Building a superpotential for a linear potential with a Yukawa centre, one function at a time

In the continuum in three dimensions, H = −∇² + V(r) (ħ = 1, mass ½), with V(r) = r − e^(−0.5r)/r. Bound the lowest level E with ℓ = 3 and with ℓ = 6 by factorizing H. Errors are relative to the kinetic energy.

Bounds are rounded outwards (lower ones down, upper ones up). Errors come from the printed numbers, unless stated otherwise; those marked "under" are worst cases, rounded up.

For ℓ = 3 and any φ(r), let A = d/dr − 4/r + φ. On reduced radial functions H = A†A + L, where L = V + φ′ + 8φ/r − φ², so E ≥ inf L (Barta), as A†A ≥ 0. If the solution of Au = 0 has a finite norm and energy, it gives the upper bound ⟨L⟩. Maximizing inf L is a convex problem. Of 32 candidate terms, each step adds the one that does best and can be rounded and proved in interval arithmetic, with near ties going to the shorter formula. A few of the others, picked by rank, are compared with it, using unrounded and uncertified optima. The tables give each step's bounds, L at a few radii, and the time to round and prove the lower bound. Errors are measured from the middle of the node count's interval.

1. Alone, √(1 + r) leaves an error of 7.3%. Using a constant instead would make it 2.2 times as large, and using 1/(10 + r) instead would make it 3.0 times as large. With φ = 0.64√(1 + r), L = −0.4096 + 0.5904r + 5.12√(1 + r)/r + 0.32/√(1 + r) − e^(−0.5r)/r ≥ 4.85, tightest at r ≈ 3.2. Here u = r⁴ exp(−32(1 + r)^(3/2)/75).
2. Adding e^(−0.1r) removes 98% of the error. That gain would be 99% as large with r/√(100 + r²), 85% with r e^(−0.5r) and under 1% with 1/r. With φ = 0.901√(1 + r) − 0.776e^(−0.1r), L = −0.811801 + 0.188199r + 7.208√(1 + r)/r + 1.398352√(1 + r)e^(−0.1r) − 6.208e^(−0.1r)/r + 0.0776e^(−0.1r) + 0.4505/√(1 + r) − 0.602176e^(−0.2r) − e^(−0.5r)/r ≥ 4.9743, tightest at r ≈ 3.4. Here u = r⁴ exp(−901(1 + r)^(3/2)/1500 − 7.76e^(−0.1r)).
3. Adding r e^(−r) removes 97% of the error. That gain would be 99% as large with r/(1 + r²), 69% with a constant and 54% with √(2 + r). With φ = 0.90184√(1 + r) − 0.77684e^(−0.1r) − 0.02177r e^(−r), φ′ = 0.45092/√(1 + r) + 0.077684e^(−0.1r) + 0.02177(r − 1)e^(−r) and L ≥ 4.976799, tightest at r ≈ 2.1 and 3.7.
4. Adding r/(1 + r²) removes 80% of the error. That gain would be 94% as large with r e^(−0.01r²). With φ = 0.9024√(1 + r) − 0.7759e^(−0.1r) − 0.01292r e^(−r) − 0.010434r/(1 + r²), φ′ = 0.4512/√(1 + r) + 0.07759e^(−0.1r) + 0.01292(r − 1)e^(−r) + 0.010434(1 + r)(r − 1)/(1 + r²)² and L ≥ 4.976851, tightest at r ≈ 1.7, 2.7 and 4.3.

A validated node count gives 4.97686427 < E < 4.97686428, with a kinetic energy near 1.74.
step | lower | error | upper | error | L(1) | L(2.4) | L(3.3) | L(4.2) | L(6) | time
1 | 4.85 | 7.3% | 4.991 | 0.81% | 7.04 | 4.99 | 4.85 | 4.96 | 5.50 | 20 ms
2 | 4.9743 | 0.15% | 4.9768710 | 0.00039% | 5.0314 | 4.9785 | 4.9744 | 4.9755 | 4.9816 | 60 ms
3 | 4.976799 | 0.0038% | 4.976864292 | under 2×10⁻⁶% | 4.97975 | 4.976820 | 4.976812 | 4.976836 | 4.97837 | 0.1 s
4 | 4.976851 | 0.00076% | 4.976864275 | under 3×10⁻⁷% | 4.977677 | 4.976854 | 4.976855 | 4.976852 | 4.977451 | 0.2 s

Refitting without one term multiplies the final unrounded error by 7700 (√(1 + r)), 1900 (e^(−0.1r)), 8.0 (r e^(−r)) and 5.3 (r/(1 + r²)). At step 4 the dual optimum (uncertified), the lowest-energy distribution that these terms can't rule out, puts probabilities 0.05, 0.57 and 0.38 at r ≈ 1.6, 2.8 and 4.3. Its ⟨r⟩ ≈ 3.31 and ⟨V⟩ ≈ 3.24 compare with the true 3.31 and 3.23.

For ℓ = 6, L = V + φ′ + 14φ/r − φ².

1. Alone, √(1 + r) leaves an error of 4.2%. Using a constant instead would make it 2.4 times as large, and using 1/(20 + r) instead would make it 3.0 times as large. With φ = 0.65√(1 + r), L = −0.4225 + 0.5775r + 9.1√(1 + r)/r + 0.325/√(1 + r) − e^(−0.5r)/r ≥ 7.03, tightest at r ≈ 4.7. Here u = r⁷ exp(−13(1 + r)^(3/2)/30).
2. Adding r e^(−0.0025r²) removes 98% of the error. That gain would be 99.8% as large with r/(400 + r²). With φ = 0.232√(1 + r) + 0.2208r e^(−0.0025r²), L = −0.053824 + 0.946176r + 3.248√(1 + r)/r − 0.1024512r√(1 + r)e^(−0.0025r²) + 3.312e^(−0.0025r²) − 0.001104r²e^(−0.0025r²) − 0.04875264r²e^(−0.005r²) + 0.116/√(1 + r) − e^(−0.5r)/r ≥ 7.1292, tightest at r ≈ 3.9 and 5.9. Here u = r⁷ exp(44.16e^(−0.0025r²) − 58(1 + r)^(3/2)/375).
3. Adding 1/(20 + r) removes 78% of the error. That gain would be 96% as large with a constant. With φ = 0.747√(1 + r) + 0.0671r e^(−0.0025r²) − 13.502/(20 + r), φ′ = 0.3735/√(1 + r) + 0.0003355(200 − r²)e^(−0.0025r²) + 13.502/(20 + r)² and L ≥ 7.13071, tightest at r ≈ 4.0 and 5.7.

A validated node count gives 7.13113670 < E < 7.13113671, with a kinetic energy near 2.41.
step | lower | error | upper | error | L(3) | L(3.8) | L(4.7) | L(5.7) | L(7) | time
1 | 7.03 | 4.2% | 7.142 | 0.45% | 7.46 | 7.13 | 7.03 | 7.12 | 7.41 | 20 ms
2 | 7.1292 | 0.080% | 7.131151 | 0.00059% | 7.1418 | 7.1294 | 7.1302 | 7.1294 | 7.1364 | 60 ms
3 | 7.13071 | 0.018% | 7.13113753 | 0.000034% | 7.13319 | 7.13075 | 7.13086 | 7.13073 | 7.13366 | 0.1 s

At step 2 the dual optimum (uncertified), the lowest-energy distribution that these terms can't rule out, puts probabilities 0.60 and 0.40 at r ≈ 3.94 and 5.93. Its ⟨r⟩ ≈ 4.74 and ⟨V⟩ ≈ 4.71 compare with the true 4.75 and 4.72.

These factorizations alone put the excitation energy between 2.15384 and 2.15429.